The 5pπ level of KF²⁷⁺ at R = 1.5 bohr

An electron in ℝ³ has H = −½Δ − 19/r_A − 9/r_B in atomic units, with A and B fixed 1.5 apart. In ξ = (r_A+r_B)/1.5 and η = (r_B−r_A)/1.5, 5pπ has axial angular momentum m = 1, 3 nodes in ξ and no node in η. We enclose the 5pπ eigenvalue E.

Bounds are rounded outwards (lower ones down, upper ones up). Gaps and percentages come from the printed numbers, unless stated otherwise.

At R = 0 the level is the 5p state of charge 28, at −392/25. At large R, 5pπ becomes A's n = 5 parabolic state with n₁ = 3, n₂ = 0, at −361/50.

With E = −(8/9)p², 2r_Ar_B(H−E) splits into
X = −∂(ξ²−1)∂ + 1/(ξ²−1) + p²(ξ²−1) − 42ξ on ξ > 1 and Y = −∂(1−η²)∂ + 1/(1−η²) + p²(1−η²) − 15η on |η| < 1.
Let α be X's fourth eigenvalue, and β Y's lowest. Both grow with p, and they cancel at the p of 5pπ. So any p and λ with α ≥ λ ≥ −β prove E ≥ −(8/9)p², and the reverse inequalities prove the reverse.

For a lower bound take p = 3.46 and λ = −1, and put ν = 42/2p = 1050/173 and x = 6.92(ξ−1). Expand in Laguerre functions, f = √x e^(−x/2) Σ cₖLₖ⁽¹⁾(x), whose squared norms go as the binomials C(k+1,1). X is the diagonal 13.84(k+1) − ν(ν−1) − 42, plus D†D with D = x d/dx + x/2 − 877/173, minus 3.46/(x+13.84). D†D is a sum of squares that link neighbouring k. The last term is −1/4 plus more squares, since f²x/(x+13.84) is the minimum of (f−d)² + xd²/13.84 over a second series d with coefficients dₖ. Dropping the squares that reach k ≥ 5 can only lower X + 1. It leaves a diagonal tail ≥ 11.0 and this form, exact in the proof and rounded here:
−58.18c₀² − 88.68c₁² − 91.49c₂² − 66.63c₃² − 14.09c₄² + (4.569c₀ + 2c₁)² + 2(3.569c₁ + 3c₂)² + 3(2.569c₂ + 4c₃)² + 4(1.569c₃ + 5c₄)² + 0.25(c₀ − d₀)² + 0.5(c₁ − d₁)² + 0.75(c₂ − d₂)² + (c₃ − d₃)² + 1.25(c₄ − d₄)² + 0.03613(d₀ − d₁)² + 0.1084(d₁ − d₂)² + 0.2168(d₂ − d₃)² + 0.3613(d₃ − d₄)².
Gaussian elimination, here and below on the exact form, gives the pivots 0.286 (d₀), −37.3 (c₀), 0.640 (d₁), −56.9 (c₁), 1.06 (d₂), −45.5 (c₂), 1.53 (d₃), 12.3 (c₃), 1.52 (d₄), 7.07 (c₄). Each negative one counts an eigenvalue under λ, and with 3 negative pivots, α ≥ −1.

On series Σ (2l+1)uₗPₗ⁽¹⁾(η) of associated Legendre functions, Y − 1 has the form Σ C(l+1,2)[(2l+1)(l²+l−16)uₗ² + 15(l+2)(uₗ−uₗ₊₁)² + 11.9716(l+2)(l+3)(uₗ−uₗ₊₂)²/(2l+3)]. Dropping the squares that reach l ≥ 7 leaves a tail ≥ 40 and this symmetric 6×6 band matrix:
l | diagonal | to l+1 | to l+2 | pivot
1 | 31.73 | −45 | −28.73 | 31.7
2 | 177.6 | −180 | −102.6 | 114
3 | 730.2 | −450 | −239.4 | 276
4 | 2270 | −900 | −457.1 | 651
5 | 5024 | −1575 | – | 1526
6 | 9130 | – | – | 4368
With no negative pivot, β ≥ 1 and E ≥ −(8/9)(3.46)² ≥ −10.65.

For an upper bound keep every square, but set the coefficients with k ≥ 5 or l ≥ 7 to zero, which can only raise α and β. At p = 3.44, λ = −1.2 and ν = 525/86, X + 1.2 gives
−58.45c₀² − 89.38c₁² − 92.80c₂² − 68.69c₃² − 17.06c₄² + (4.605c₀ + 2c₁)² + 2(3.605c₁ + 3c₂)² + 3(2.605c₂ + 4c₃)² + 4(1.605c₃ + 5c₄)² + 5(0.6047c₄)² + 0.25(c₀ − d₀)² + 0.5(c₁ − d₁)² + 0.75(c₂ − d₂)² + (c₃ − d₃)² + 1.25(c₄ − d₄)² + 0.03634(d₀ − d₁)² + 0.1090(d₁ − d₂)² + 0.2180(d₂ − d₃)² + 0.3634(d₃ − d₄)² + 0.5451d₄²,
with pivots 0.286 (d₀), −37.2 (c₀), 0.641 (d₁), −57.0 (c₁), 1.06 (d₂), −46.1 (c₂), 1.54 (d₃), 11.0 (c₃), 2.07 (d₄), −7.59 (c₄), so α < −1.2. Y − 1.2 gives Σ C(l+1,2)[(2l+1)(l²+l−16.2)uₗ² + 15(l+2)(uₗ−uₗ₊₁)² + 11.8336(l+2)(l+3)(uₗ−uₗ₊₂)²/(2l+3)], which is about −275 at (u₁, u₂, u₃, u₄, u₅, u₆) = (32, 18, 8, 3, 1, 0). So β < 1.2 and E < −10.51.

Keeping N Laguerre and L Legendre terms, and tuning p, gives these bounds on E. The spreads are the distances between the two bounds on α, and on β, at the true p.
N | L | α spread | β spread | lower | upper | gap/(−E) | time
0 | 0 | – | – | −18.2 | none | – | 8 ms
5 | 2 | 0.04 | 15 | −13.3 | −9.7 | 34% | 10 ms
5 | 4 | 0.04 | 3 | −11.19 | −10.51 | 6.4% | 8 ms
5 | 6 | 0.04 | 0.07 | −10.594 | −10.571 | 0.22% | 9 ms
6 | 8 | 0.0001 | 0.0004 | −10.57843 | −10.57831 | 0.0011% | 9 ms
8 | 10 | 8×10⁻⁸ | 9×10⁻⁷ | −10.57833508 | −10.57833487 | 2.0×10⁻⁶% | 10 ms
The first row, with no squares, solves 16p + 21/p − 441/p² = 55.25. With long cuts but one whole group of squares omitted, the bound is −13.8 without D†D (30% too low), −11.9 without p²(1−η²) (12% too low), −11.7 without 15(1−η) (11% too low) and −10.593 without the differences of the dₖ (0.14% too low).

Uncertified, the eigenfunctions of X and Y for 5pπ have ⟨ξ⟩ = 2.045, ⟨ξ²⟩ = 5.072, ⟨η⟩ = 0.741 and ⟨η²⟩ = 0.582. So ⟨1/r_A⟩ = (4/3)(2.045 + 0.741)/(5.072 − 0.582) = 0.827, ⟨1/r_B⟩ = (4/3)(2.045 − 0.741)/(5.072 − 0.582) = 0.387. Their unrounded values give ⟨−½Δ⟩ = 8.62 and, by the virial theorem, dE/dR = 1.3.

Changing the number of ξ nodes from 3, cuts that reach a gap of 0.01% before rounding give:
level | ξ, η nodes | p | N | L | E
2pπ | 0, 0 | 7.6 | 2 | 11 | [−51.092, −51.089]
3pπ | 1, 0 | 5.3 | 4 | 9 | [−25.152, −25.150]
4pπ | 2, 0 | 4.2 | 5 | 8 | [−15.440, −15.438]
5pπ | 3, 0 | 3.4 | 6 | 8 | [−10.579, −10.578]
6pπ | 4, 0 | 3.0 | 7 | 7 | [−7.7434, −7.7429]
Written as −784/(2(n−δ)²), their midpoints have the quantum defects δ ≈ −0.770, −0.948, −1.039, −1.087 and −1.115.